Sharing out the kinetic energy in He₂H₃⁶⁺ as a piece of the triangular lattice

Nuclei 1–5, of charges 1, 2, 1, 1, 2, are fixed in the xy plane at (0,1), (1,0), (1,2), (3,2) and (5,2), with x in units of 0.4 and y in units of 0.4√3. An electron in ℝ³, at distances r₁, …, r₅ from them, has H = −½Δ − 1/r₁ − 2/r₂ − 1/r₃ − 1/r₄ − 2/r₅ in atomic units. How well do fragments of fewer than 5 nuclei bound its ground energy E from below?

Bounds are rounded outwards (lower ones down, upper ones up). Gaps, and the percentages of them closed, come from the printed bounds.

The point group is Cs, and no two sites are equivalent. The distances are
site | to 1 | to 2 | to 3 | to 4 | to 5
1 | 0 | 0.8 | 0.8 | 1.39 | 2.12
2 | 0.8 | 0 | 1.39 | 1.6 | 2.12
3 | 0.8 | 1.39 | 0 | 0.8 | 1.6
4 | 1.39 | 1.6 | 0.8 | 0 | 0.8
5 | 2.12 | 2.12 | 1.6 | 0.8 | 0

If H is an average of Hamiltonians with charges on fewer sites, E is at least the average of their ground energies, since H's ground state is a trial state for each of these fragments. Single atoms do best with charge 7 each and the weights 1/7, 2/7, 1/7, 1/7 and 2/7, which gives E ≥ −24.5. For more sites, a search with linear programs picks weights, and charges in steps of 0.5. Beyond pairs it skips some sets of sites, favouring the most spread out. Pairs are certified in spheroidal coordinates, larger fragments by Birman–Schwinger.

With nearest-neighbour pairs:
−½Δ − 2/r₁ − 5/r₂ (sites 0.8 apart) ≥ −15.05, weight 2/5
−½Δ − 2/r₁ − 5/r₃ (sites 0.8 apart) ≥ −15.05, weight 1/10
−½Δ − 5/r₃ − 2/r₄ (sites 0.8 apart) ≥ −15.05, weight 1/10
−½Δ − 2/r₄ − 5/r₅ (sites 0.8 apart) ≥ −15.05, weight 2/5
The charges add up: (2/5)(2) + (1/10)(2) = 1 on {1}; (2/5)(5) = 2 on {2}; (1/10)(5) + (1/10)(5) = 1 on {3}; (1/10)(2) + (2/5)(2) = 1 on {4}; (2/5)(5) = 2 on {5}. So E ≥ −(2/5)(15.05) − (1/10)(15.05) − (1/10)(15.05) − (2/5)(15.05) ≥ −15.05.

With all pairs:
−½Δ − 3.5/r₁ − 3.5/r₅ (sites 2.12 apart) ≥ −7.83, weight 2/7
−½Δ − 3.5/r₂ − 3.5/r₃ (sites 1.39 apart) ≥ −8.99, weight 1/7
−½Δ − 3.5/r₂ − 3.5/r₄ (sites 1.6 apart) ≥ −8.51, weight 2/7
−½Δ − 3.5/r₂ − 3.5/r₅ (sites 2.12 apart) ≥ −7.83, weight 1/7
−½Δ − 3.5/r₃ − 3.5/r₅ (sites 1.6 apart) ≥ −8.51, weight 1/7
The charges add up: (2/7)(3.5) = 1 on {1}; (1/7)(3.5) + (2/7)(3.5) + (1/7)(3.5) = 2 on {2}; (1/7)(3.5) + (1/7)(3.5) = 1 on {3}; (2/7)(3.5) = 1 on {4}; (2/7)(3.5) + (1/7)(3.5) + (1/7)(3.5) = 2 on {5}. So E ≥ −(2/7)(7.83) − (1/7)(8.99) − (2/7)(8.51) − (1/7)(7.83) − (1/7)(8.51) ≥ −8.29.

With triples:
−½Δ − 2/r₁ − 2.5/r₂ − 3/r₄ (sites 0.8, 1.39, 1.6 apart) ≥ −8.17, weight 1/6
−½Δ − 2/r₁ − 1.5/r₂ − 2.5/r₅ (sites 0.8, 2.12, 2.12 apart) ≥ −5.24, weight 1/12
−½Δ − 3/r₁ − 2/r₄ − 2.5/r₅ (sites 1.39, 2.12, 0.8 apart) ≥ −7.73, weight 1/6
−½Δ − 2.5/r₂ − 2/r₃ − 2.5/r₅ (sites 1.39, 2.12, 1.6 apart) ≥ −6.12, weight 1/2
−½Δ − 2.5/r₂ − 2/r₄ − 1.5/r₅ (sites 1.6, 2.12, 0.8 apart) ≥ −5.58, weight 1/12
The charges add up: (1/6)(2) + (1/12)(2) + (1/6)(3) = 1 on {1}; (1/6)(2.5) + (1/12)(1.5) + (1/2)(2.5) + (1/12)(2.5) = 2 on {2}; (1/2)(2) = 1 on {3}; (1/6)(3) + (1/6)(2) + (1/12)(2) = 1 on {4}; (1/12)(2.5) + (1/6)(2.5) + (1/2)(2.5) + (1/12)(1.5) = 2 on {5}. So E ≥ −(1/6)(8.17) − (1/12)(5.24) − (1/6)(7.73) − (1/2)(6.12) − (1/12)(5.58) ≥ −6.62.

With quadruples:
−½Δ − 0.5/r₁ − 2/r₂ − 1.5/r₃ − 2/r₅ (sites 0.8, 0.8, 2.12, 1.39, 2.12, 1.6 apart) ≥ −4.98, weight 1/7
−½Δ − 1/r₁ − 2/r₂ − 2/r₃ − 2.5/r₅ ≥ −6.70, weight 1/7
−½Δ − 1.5/r₁ − 1.5/r₂ − 1.5/r₄ − 1.5/r₅ (sites 0.8, 1.39, 2.12, 1.6, 2.12, 0.8 apart) ≥ −5.15, weight 1/7
−½Δ − 2/r₁ − 2/r₂ − 2/r₄ − 2/r₅ ≥ −7.55, weight 2/7
−½Δ − 2/r₂ − 1.5/r₃ − 0.5/r₄ − 2/r₅ (sites 1.39, 1.6, 2.12, 0.8, 1.6, 0.8 apart) ≥ −4.97, weight 1/7
−½Δ − 2.5/r₂ − 2/r₃ − 1/r₄ − 2/r₅ ≥ −6.85, weight 1/7
The charges add up: (1/7)(0.5) + (1/7)(1) + (1/7)(1.5) + (2/7)(2) = 1 on {1}; (1/7)(2) + (1/7)(2) + (1/7)(1.5) + (2/7)(2) + (1/7)(2) + (1/7)(2.5) = 2 on {2}; (1/7)(1.5) + (1/7)(2) + (1/7)(1.5) + (1/7)(2) = 1 on {3}; (1/7)(1.5) + (2/7)(2) + (1/7)(0.5) + (1/7)(1) = 1 on {4}; (1/7)(2) + (1/7)(2.5) + (1/7)(1.5) + (2/7)(2) + (1/7)(2) + (1/7)(2) = 2 on {5}. So E ≥ −(1/7)(4.98) − (1/7)(6.70) − (1/7)(5.15) − (2/7)(7.55) − (1/7)(4.97) − (1/7)(6.85) ≥ −6.25.

All 5 nuclei together, with 10 Sturmian shells each, give −6.077 ≤ E ≤ −6.053 in 2.0 s. Gaps are measured from −6.053.
fragments | site sets tried | lower | gap/(−E) | previous gap closed | added time
atoms | 5 | −24.5 | 305% | – | –
nearest-neighbour pairs | 4 | −15.05 | 149% | 51% | 0.2 s
all pairs | 10 | −8.29 | 37% | 75% | 0.2 s
triples | 7 | −6.62 | 9.4% | 75% | 15 s
quadruples | 4 | −6.25 | 3.3% | 65% | 25 s

By weight, the chosen pairs are 1.79 apart, against 1.34 over all 10 pairs. Searching again without one pair takes −8.29 to −9.76 for {2,5}, −8.66 for {2,3}, −8.63 for {3,5}, −8.43 for {1,5} and −8.43 for {2,4}. The pair bound lets each fragment choose its own state, with these uncertified moments:
state | ⟨−½Δ⟩ | ⟨1/r⟩ at 1 | ⟨1/r⟩ at 2 | ⟨1/r⟩ at 3 | ⟨1/r⟩ at 4 | ⟨1/r⟩ at 5
{1,5}, charges 3.5, 3.5 | 5.89 | 1.96 | – | – | – | 1.96
{2,3}, charges 3.5, 3.5 | 5.39 | – | 2.05 | 2.05 | – | –
{2,4}, charges 3.5, 3.5 | 5.53 | – | 2.01 | – | 2.01 | –
{2,5}, charges 3.5, 3.5 | 5.89 | – | 1.96 | – | – | 1.96
{3,5}, charges 3.5, 3.5 | 5.53 | – | – | 2.01 | – | 2.01
all 5 | 1.9 | 1.22 | 1.29 | 1.14 | 1.20 | 0.897
On average they pay 5.66 of kinetic energy for 14.0 of attraction, where the real state pays 1.9 for 8.0.

The nuclei repel by at least 14.99, so the −15.05 from nearest-neighbour pairs, unlike the atoms' bound, puts this geometry above −2, the energy of He⁺ and 4 distant bare nuclei.